Density-matrix bounds for HBeCl as the Be–Cl bond stretches, (10e, 9o)

The model geometry is linear, with these bond lengths in Å: Be–Cl 1.82; Be–H 1.33. From there Be–Cl is set to r = 1.5, 1.82, 2.2, 2.6, 3.1, 3.6 and 4.6 Å, the pieces moving rigidly. At each point H is the Coulomb Hamiltonian of 10 electrons in the 9 natural orbitals of a ¹A₁ CASSCF/cc-pVDZ solution, with 6 inner orbitals (4 a₁, 1 b₁, 1 b₂) kept full. This finite model is defined by its integrals in double precision, and its lower bounds say nothing about the continuum.

Orbitals at 1.82 Å (C2v labels; main atomic weights; outer means beyond the valence shells):
1 (a₁): σ on Cl; Cl 3s 87%
2 (b₁), 3 (b₂): Cl 3pπ
4 (a₁): σ(Be–H); H 1s 65%, Be 2s 26%
5 (a₁): σ on Cl; Cl 3p 85%
6 (a₁): σ*(Be–Cl, Be–H); Be 2s 42%, H 1s 19%, non-valence 29%
7 (a₁): partly outer σ
8 (b₁), 9 (b₂): outer Cl dπ

E(r) is H's lowest singlet eigenvalue, in millihartree (mEh) from −474.790 hartree. The correlation energy will mean its depth below the restricted Hartree–Fock solution of H that is reached from Φ, the closed-shell determinant of these orbitals with most weight in that state. How do the lower bounds hold up along this path, and do MP2 or coupled cluster fall below them?

Energy bounds are rounded outwards (lower ones down, upper ones up), and MP2, CCSD and CCSD(T) energies towards E. The bounds' gaps, and the percentages that follow, come from the printed numbers.

⟨H⟩ is linear in the one- and two-electron density matrices (the moments), so its minimum under conditions that every state obeys is a lower bound, here certified in interval arithmetic. The minimizing moments are called the optimum. With annihilators a, occupations n = a†a and their total N, ⟨B†B⟩ ≥ 0 for any linear combination B of monomials aa (D), a†a† (Q) or a†a (G). For aaa (T1) or a†aa (T2), the three-electron terms cancel in ⟨B†B + BB†⟩ ≥ 0. The moments are spin-invariant, and obey the sum rules ⟨X(N − 10)⟩ = ⟨XS_z⟩ = 0 for X = 1 or a†a.

Full CI gives the trial state Ψ (¹A₁), which is numerically exact, so the gaps below are the lower bounds' own slack.
r | natural occupations | weight of Φ | correlation energy | E ≤
1.5 Å | 2.00 1.99 1.99 1.98 1.98 0.02 0.02 0.02 0.02 | 0.96 | 69.1 | −9.123
1.82 Å | 2.00 1.99 1.99 1.98 1.97 0.02 0.02 0.02 0.02 | 0.96 | 67.4 | −67.561
2.2 Å | 2.00 1.99 1.99 1.98 1.97 0.03 0.02 0.01 0.01 | 0.96 | 65.7 | −33.854
2.6 Å | 2.00 1.99 1.99 1.98 1.97 0.04 0.02 0.01 0.01 | 0.96 | 65.2 | 20.957
3.1 Å | 1.99 1.99 1.99 1.98 1.89 0.12 0.02 0.01 0.01 | 0.92 | 70.6 | 77.309
3.6 Å | 1.99 1.99 1.99 1.98 1.69 0.32 0.02 0.01 0.01 | 0.82 | 90.1 | 109.872
4.6 Å | 1.99 1.99 1.99 1.98 1.23 0.78 0.02 0.01 0.01 | 0.60 | 141 | 128.952

Lower bounds, with each gap as a share of the correlation energy:
r | DQ | DQG | DQG+T1 | DQG+T1+T2
1.5 Å | −270 (378%) | −15.50 (9.2%) | −11.056 (2.8%) | −9.217 (0.14%)
1.82 Å | −321 (376%) | −73.63 (9.0%) | −69.349 (2.7%) | −67.641 (0.12%)
2.2 Å | −276 (369%) | −40.06 (9.4%) | −35.702 (2.8%) | −33.928 (0.11%)
2.6 Å | −212 (357%) | 13.85 (11%) | 18.79 (3.3%) | 20.874 (0.13%)
3.1 Å | −271 (493%) | 65.52 (17%) | 73.15 (5.9%) | 77.184 (0.18%)
3.6 Å | −424 (593%) | 94.70 (17%) | 104.75 (5.7%) | 109.667 (0.23%)
4.6 Å | −568 (494%) | 110.74 (13%) | 123.81 (3.6%) | 128.692 (0.18%)
mean seconds | 0.1 | 0.2 | 0.6 | 4.2

Next is the DQG optimum, uncertified. An eigenvalue is the least value of a condition's mean square over B with coefficients of norm 1 (– if above −10⁻⁵). At 4.6 Å another singlet is so close that the optimum may resemble a mixture of states.
r | DQG gap | largest difference from Ψ's occupations | T1 eigenvalue | T2 eigenvalue | gap closed by T1
1.5 Å | 6.377 | 0.0038 | −0.0045 | −0.0068 | 70%
1.82 Å | 6.069 | 0.0043 | −0.0049 | −0.0069 | 71%
2.2 Å | 6.206 | 0.0053 | −0.0048 | −0.0067 | 70%
2.6 Å | 7.107 | 0.0094 | −0.0046 | −0.0061 | 70%
3.1 Å | 11.789 | 0.025 | −0.0044 | −0.0074 | 65%
3.6 Å | 15.172 | 0.057 | −0.0070 | −0.0095 | 66%
4.6 Å | 18.212 | 0.12 | −0.0074 | −0.0093 | 72%

At 1.82 Å, Ψ has the leading weights |222220000⟩ 0.964, |222021100⟩ 0.0040, |222022000⟩ 0.0036 (digits are occupations of that point's natural orbitals, in order). The DQG optimum violates T1, for example on orbitals 2, 3 [Cl 3pπ] and 8, 9 [outer Cl dπ]. Take B₁ = a₈↑a₃↓a₃↑ and B₂ = a₉↓a₃↑a₂↑ (braces are anticommutators).
rounded mean of | Ψ | DQG
{B₁†, B₁} = n₃↑n₃↓n₈↑ + (1−n₃↑)(1−n₃↓)(1−n₈↑) = 1 − n₃↑ − n₃↓ − n₈↑ + n₃↑n₃↓ + n₃↑n₈↑ + n₃↓n₈↑ | 0.0092 | 0.0082
{B₂†, B₂} = n₂↑n₃↑n₉↓ + (1−n₂↑)(1−n₃↑)(1−n₉↓) | 0.0058 | 0.0016
{B₁†, B₂} = −[n₃↑ + (1−n₃↑)]a†₃↓a†₈↑a₉↓a₂↑ = −a†₃↓a†₈↑a₉↓a₂↑ | 0.0045 | 0.0055
In the last column the cross term's size exceeds the Cauchy–Schwarz limit √(0.0082×0.0016) = 0.0036. For B = B₁ − 2B₂, ⟨B†B + BB†⟩ = 0.0082 + 4×0.0016 − 4×0.0055 = −0.0074, against 0.0144 in Ψ. Alone, this 2×2 block gives E ≥ −73.48, closing 2.5% of the gap.

That optimum also violates T2, for example on orbitals 2 [Cl 3pπ], 5 [σ on Cl], 6 [σ*(Be–Cl, Be–H)] and 8 [outer Cl dπ]. Take B₁ = a†₈↓a₈↑a₅↑ and B₂ = a†₆↓a₈↑a₂↑.
rounded mean of | Ψ | DQG
{B₁†, B₁} = n₅↑n₈↑(1−n₈↓) + (1−n₅↑)(1−n₈↑)n₈↓ = n₈↓ + n₅↑n₈↑ − n₅↑n₈↓ − n₈↑n₈↓ | 0.0037 | 0.0021
{B₂†, B₂} = n₂↑(1−n₆↓)n₈↑ + (1−n₂↑)n₆↓(1−n₈↑) | 0.0025 | −0.0002
{B₁†, B₂} = −[n₈↑ + (1−n₈↑)]a†₅↑a†₆↓a₈↓a₂↑ = −a†₅↑a†₆↓a₈↓a₂↑ | 0.0014 | 0.0025
The last column's −0.0002 for B₂ is already impossible, and the cross term makes it worse. For B = B₁ − B₂, ⟨B†B + BB†⟩ = 0.0021 − 0.0002 − 2×0.0025 = −0.0031, against 0.0034 in Ψ. Alone, this 2×2 block gives E ≥ −73.59, closing 0.7% of the gap.

At 4.6 Å, where the DQG gap is largest in mEh, Ψ has the leading weights |222220000⟩ 0.597, |222202000⟩ 0.379, |222020200⟩ 0.0041. The DQG optimum violates T2, for example on orbitals 1 [Cl 3sσ] and 2, 3 [Cl 3pπ]. For B = a†₁↓a₃↑a₂↑, {B†, B} = (1−n₁↓)n₂↑n₃↑ + n₁↓(1−n₂↑)(1−n₃↑) = n₁↓ − n₁↓n₂↑ − n₁↓n₃↑ + n₂↑n₃↑ has the mean 0.002 in Ψ, but −0.005 in that optimum. Alone, this inequality gives E ≥ 111.13, closing 2.1% of the gap.

That optimum also violates T1, for example on orbitals 4 [σ(Be–H)], 6 [σ*(Be–Cl)] and 7 [σ*(Be–H)]. For B = a₇↑a₆↑a₄↑, {B†, B} = n₄↑n₆↑n₇↑ + (1−n₄↑)(1−n₆↑)(1−n₇↑) = 1 − n₄↑ − n₆↑ − n₇↑ + n₄↑n₆↑ + n₄↑n₇↑ + n₆↑n₇↑ has the rounded mean 0.000 in Ψ, but −0.005 in that optimum. Alone, this inequality gives E ≥ 111.07, closing 1.8% of the gap.

MP2, CCSD (iterated from the CISD amplitudes) and CCSD(T) are floating-point values for the same H, on the restricted Hartree–Fock solution that Φ relaxes to. A value below a lower bound is marked with the first rung that shows it. A ? means that the printed bounds do not decide. Unmarked values lie above E.
r | HOMO–LUMO gap (hartree) | MP2 | CCSD | CCSD(T)
1.5 Å | 1.03 | 2.9 | −8.67 | −8.993
1.82 Å | 0.99 | −56.3 | −67.17 | −67.436
2.2 Å | 0.85 | −22.9 | −33.50 | −33.728
2.6 Å | 0.69 | 32.5 | 21.37 | 21.104
3.1 Å | 0.42 | 98.2 | 78.68 | 77.57
3.6 Å | 0.29 | 145.7 | 113.0 | 109.862 ?
4.6 Å | 0.17 | 191.7 | 135.9 | 122.1 < DQG+T1
CCSD(T) is below this H's exact energy at 4.6 Å, by at least 128.692 − 122.1 = 6.592 mEh (4.7% of the correlation energy).

One point's lower bound and another's upper bound enclose E(4.6 Å) − E(1.82 Å), which the trial energies put at 196.513.
conditions | at least | at most | width over that
DQG | 110.74 − (−67.561) = 178.301 | 128.952 − (−73.63) = 202.582 | 12%
DQG+T1 | 123.81 − (−67.561) = 191.371 | 128.952 − (−69.349) = 198.301 | 3.5%
DQG+T1+T2 | 128.692 − (−67.561) = 196.253 | 128.952 − (−67.641) = 196.593 | 0.17%
DQG proves that 1.82 Å is the lowest of these points in this orbital space, whereas DQ cannot rule out 1.5 Å, 2.2 Å, 2.6 Å, 3.1 Å, 3.6 Å or 4.6 Å.